Closed-form bounds for an acyclic C₁₁H₁₃ radical in the Hubbard model

The molecule is C₁₁H₁₃, with the SMILES [CH2]C(=CC=C)C(=C)C(=C)C=C. Its 11 carbons, numbered in that order, have one π orbital each, and the 10 bonds are 1–2–3–4–5, 6–7, 8–9, 10–11, 2–6, 6–8 and 8–10. The Hamiltonian is H = −t Σ hᵢⱼ + U Σ nᵢ↑nᵢ↓, where hᵢⱼ = Σσ (c†ᵢσ cⱼσ + h.c.) hops along a bond. Here t = 1 and U = 2, so energies are in units of t.

We bracket E₀, the lowest energy of this finite lattice model with 11 π electrons, from the bond graph and its spectrum. Working figures are rounded, while bounds come from interval arithmetic.

Bounds are rounded outwards (lower ones down, upper ones up), and working figures to the nearest. Gaps and percentages come from the printed bounds, and a percentage after “at least” is rounded down.

The graph is bipartite, with the six atoms 1, 3, 5, 6, 9 and 10 on one sublattice and five on the other, so by Lieb's theorem the ground state has spin 1/2. Its adjacency matrix A has one zero eigenvalue, and the others are ±x, where y = x² solves y⁵ − 10y⁴ + 33y³ − 43y² + 21y − 3 = 0. So x = 2.1978, 1.6841, 1.2170, 0.7810 and 0.4923. Dropping the repulsion gives E₀ ≥ −2Σx ≥ −12.745.

At half filling the repulsion equals Σ(nᵢ − 1)². Give each atom all of its repulsion and half of each hop. Its d neighbours act as one orbital with hopping √d/2, so that star's lowest energy is 0.5 − √(0.25 + d). With five of degree 1, three of degree 2 and three of degree 3, E₀ ≥ −5×0.6181 − 3×1.0000 − 3×1.3028 = −9.9989.

Langer and Mattis's bound splits H − 5.5 by spin, into two copies of Tσ + 0.5Σsᵢ(nᵢσ − ½), where Tσ is one spin's hopping and sᵢ = 2nᵢ,−σ − 1 = ±1 is conserved. With s the diagonal matrix of those signs, each is at least −½tr√(A² + 0.25 − 0.5(As + sA)). Changing sign on one sublattice reverses only the last term, so by concavity it can be dropped:
E₀ ≥ 5.5 − tr√(A² + 0.25) ≈ 5.5 − 2(2.2540 + 1.7568 + 1.3157 + 0.9273 + 0.7017) − 0.5 = −8.9110, and the certified bound is E₀ ≥ −8.911.

Counting closed walks avoids the eigenvalues. From tr A² = 20, Jensen's inequality gives E₀ ≥ 5.5 − 11√(20/11 + 0.25) ≥ −10.320. The graph has 10 bonds, 12 two-bond paths, 13 three-bond paths and three three-armed stars, so tr A⁴ = 2×10 + 4×12 = 68 and tr A⁶ = 2×10 + 12×12 + 6×13 + 12×3 = 278. The Gauss rule with these moments of y = x² has nodes at the roots of 58y² − 283y + 156, 0.6335 and 4.2458, with weights 7.3925 and 3.6075. It can only overestimate √(y + 0.25), whose fourth derivative is negative, so E₀ ≥ −9.098, which recovers 87% of the 1.409 that Jensen lost.

For upper bounds, let the two spins fill the negative levels of −A with opposite staggered potentials ±Δ. At Δ = 0.5, with ω = √(x² + Δ²), each eigenvalue ±x contributes −x²/ω to the hopping energy and Δ/ω to the total staggered moment.

x | eigenvalues | ω | x²/ω | Δ/ω
2.1978 | 2 | 2.2540 | 2.1430 | 0.2218
1.6841 | 2 | 1.7568 | 1.6144 | 0.2846
1.2170 | 2 | 1.3157 | 1.1257 | 0.3800
0.7810 | 2 | 0.9273 | 0.6578 | 0.5392
0.4923 | 2 | 0.7017 | 0.3454 | 0.7126
0.0000 | 1 | 0.5000 | 0.0000 | 1.0000

The hopping energy is −11.7726, and the moment per atom is m = 0.47967. Each atom's double occupancy is (1 − mᵢ²)/4, and uneven moments only lower the total, so this spin-density wave's repulsion is at most 5.5(1 − m²) ≈ 4.2345, and E₀ ≤ −7.538. A self-consistent unrestricted determinant reaches −7.627, with |n↑ − n↓| = 0.65 (1), 0.60 (5), 0.59 (9), 0.57 (7), 0.49 (3), 0.47 (11), 0.32 (4, 10), 0.31 (6), 0.30 (8) and 0.29 (2) on the atoms in brackets.

A product of singlets puts the two-electron ground state on 2–3, 4–5, 6–7, 8–9 and 10–11 (1 − √5 = −1.2361 each), and leaves one electron on atom 1. The other five bonds average to zero, so E₀ ≤ −6.180.

With the unrestricted determinant, −8.911 ≤ E₀ ≤ −7.627, a gap of 17% of that state's binding energy from separate atoms. A Lanczos vector over 213,444 determinants reaches −8.397, so at least 59% of that gap is on the upper side. Redoing the closed-form constructions at other U gives:

U | E₀ ≥ | ≤ spin-density wave | ≤ product of singlets | gap to the best of these
0.5 | −11.575 | −11.382 | −8.827 | 1.7%
1 | −10.559 | −10.036 | −7.807 | 5.2%
4 | −6.664 | −4.572 | −4.142 | 46%
8 | −4.269 | −2.440 | −2.360 | 75%
16 | −2.382 | −1.242 | −1.231 | 92%